Band bottom of a rectangular array of quantum dots with plane group p2mm

A particle in the infinite continuum has H = −∇²/(4π²) + V. The cell is spanned by perpendicular vectors of lengths 1 and 1.25. With centres in fractional coordinates, V = −15 in a disc of radius 0.11 centred at (1/2, 1/2); V = −15 in discs of radius 0.08 centred at (1/4, 1/4), (1/4, 3/4), (3/4, 1/4) and (3/4, 3/4); and V = 0 elsewhere. Bound its least energy E₀.

Bounds are rounded outwards (lower ones down, upper ones up), and each term in a sum's upper bound is rounded up. Percentage widths come from the printed numbers.

The discs fill f = π×0.11²/1.25 ≈ 0.03041 and 4×π×0.08²/1.25 ≈ 0.06434 of the cell. So ⟨V⟩ ≈ −1.4213, its variance is σ² ≈ 19.30, and −15 ≤ E₀ ≤ −1.42. Wave vectors are listed in the reciprocal basis, so exp(2πi G·r) is periodic for integers G = (h, j), and |G|² = h² + 0.64j². The ground state is periodic, and every wave but the constant has kinetic energy t = |G|² ≥ 0.64. Temple's bound fails, since 0.64 − 15 doesn't exceed ⟨V⟩. Capping all those t at 0.64 lowers H to 0.64 + V minus 0.64 times the projector on the constant. So E is a lower bound if 0.64 + V − E is positive, with harmonic mean at least 0.64. At E = −14.43 that mean is 1/(0.03041/0.07 + 0.06434/0.07 + 0.90525/15.07) ≈ 0.707.

The Fourier coefficients are V(G) = Σ V f F S, where F = 2J₁(x)/x at x = 2π|G| × radius, and S is the mean of exp(−2πi G·r) over the centres. Let w sum |V(G)|² over a set of equivalent G, so that by Parseval the w total σ². Off the constant, H ≥ t − 15, so by the Schur complement any E below −14.36 with Σ w/(t − 15 − E) ≤ ⟨V⟩ − E is a lower bound. Try E = −14.41, with F and w calculated from unrounded values:

G | count | t | x | F | S | w | w/(t − 0.59) ≤
(0, 1) | 2 | 0.64 | 0.55, 0.40 | 0.962, 0.980 | −1, 0 | 0.3854 | 7.708
(1, 0) | 2 | 1 | 0.69, 0.50 | 0.941, 0.969 | −1, 0 | 0.369 | 0.900
(1, 1) | 4 | 1.64 | 0.89, 0.64 | 0.905, 0.949 | 1, 0 | 0.682 | 0.650
(0, 2) | 2 | 2.56 | 1.11, 0.80 | 0.855, 0.921 | 1, −1 | 0.4985 | 0.254
(1, 2) | 4 | 3.56 | 1.30, 0.95 | 0.802, 0.892 | −1, 0 | 0.535 | 0.181
(2, 0) | 2 | 4 | 1.38, 1.01 | 0.779, 0.879 | 1, −1 | 0.485 | 0.143
(2, 1) | 4 | 4.64 | 1.49, 1.08 | 0.747, 0.860 | −1, 0 | 0.465 | 0.115
(0, 3) | 2 | 5.76 | 1.66, 1.21 | 0.693, 0.829 | −1, 0 | 0.200 | 0.039

The remaining 15.68, or 81% of σ², has t ≥ 6.56 and adds at most 2.627. The total, 12.617, is under ⟨V⟩ − E ≥ 12.988, so E₀ ≥ −14.41, which beats −14.43.

Now keep all waves below t = Λ, and write [g] for a function's matrix in them. Schur's bound subtracts ([V²] − [V]²)/(Λ − 15 − E) from [V]. Capping the kinetic energy at Λ replaces [V] by [1/(Λ + V − E)]⁻¹ − Λ + E, since a positive g is at least [1/g]⁻¹. Either way, E is a lower bound if t plus that matrix has no eigenvalue below E.

waves | Λ | Ritz (upper) | Schur | capped | width/(⟨V⟩ − E₀) | time
1 | 0.640 | −1.42 | −15.72 | −14.43 | 175% | 3 ms
9 | 2.56 | −2.97 | −15.76 | −12.91 | 133% | 4 ms
23 | 6.56 | −5.48 | −14.53 | −10.83 | 72% | 5 ms
71 | 18.6 | −8.41 | −10.08 | −9.32 | 12% | 11 ms
199 | 51.6 | −8.81 | −9.02 | −8.99 | 2.4% | 46 ms
603 | 153 | −8.873 | −8.907 | −8.905 | 0.43% | 0.7 s

So −8.905 ≤ E₀ ≤ −8.873. The table's percentages take ⟨V⟩ − E₀ as 7.4517. From 71 waves on, the width falls about as Λ^−1.6. The Ritz state has kinetic energy 4.1, and 86% and 0.014% of its weight in the two sets of discs, which fill 3.0% and 6.4%.

Second-order perturbation theory has Σw/t ≈ 0.602 + 0.369 + 0.416 + 0.195 + 0.150 + 0.121 + 0.100 + 0.035, plus at most 2.391. Its energy, in [−5.81, −3.40], is provably too high.

At other strengths:

V scaled by | ⟨V⟩ | capped, one wave | E₀ from 199 waves
−1 | 1.42 | 0.05 | [0.411, 0.422]
0.25 | −0.36 | −3.19 | [−0.755, −0.743]
1 | −1.42 | −14.43 | [−8.99, −8.81]
4 | −5.69 | −59.43 | [−51.98, −51.16]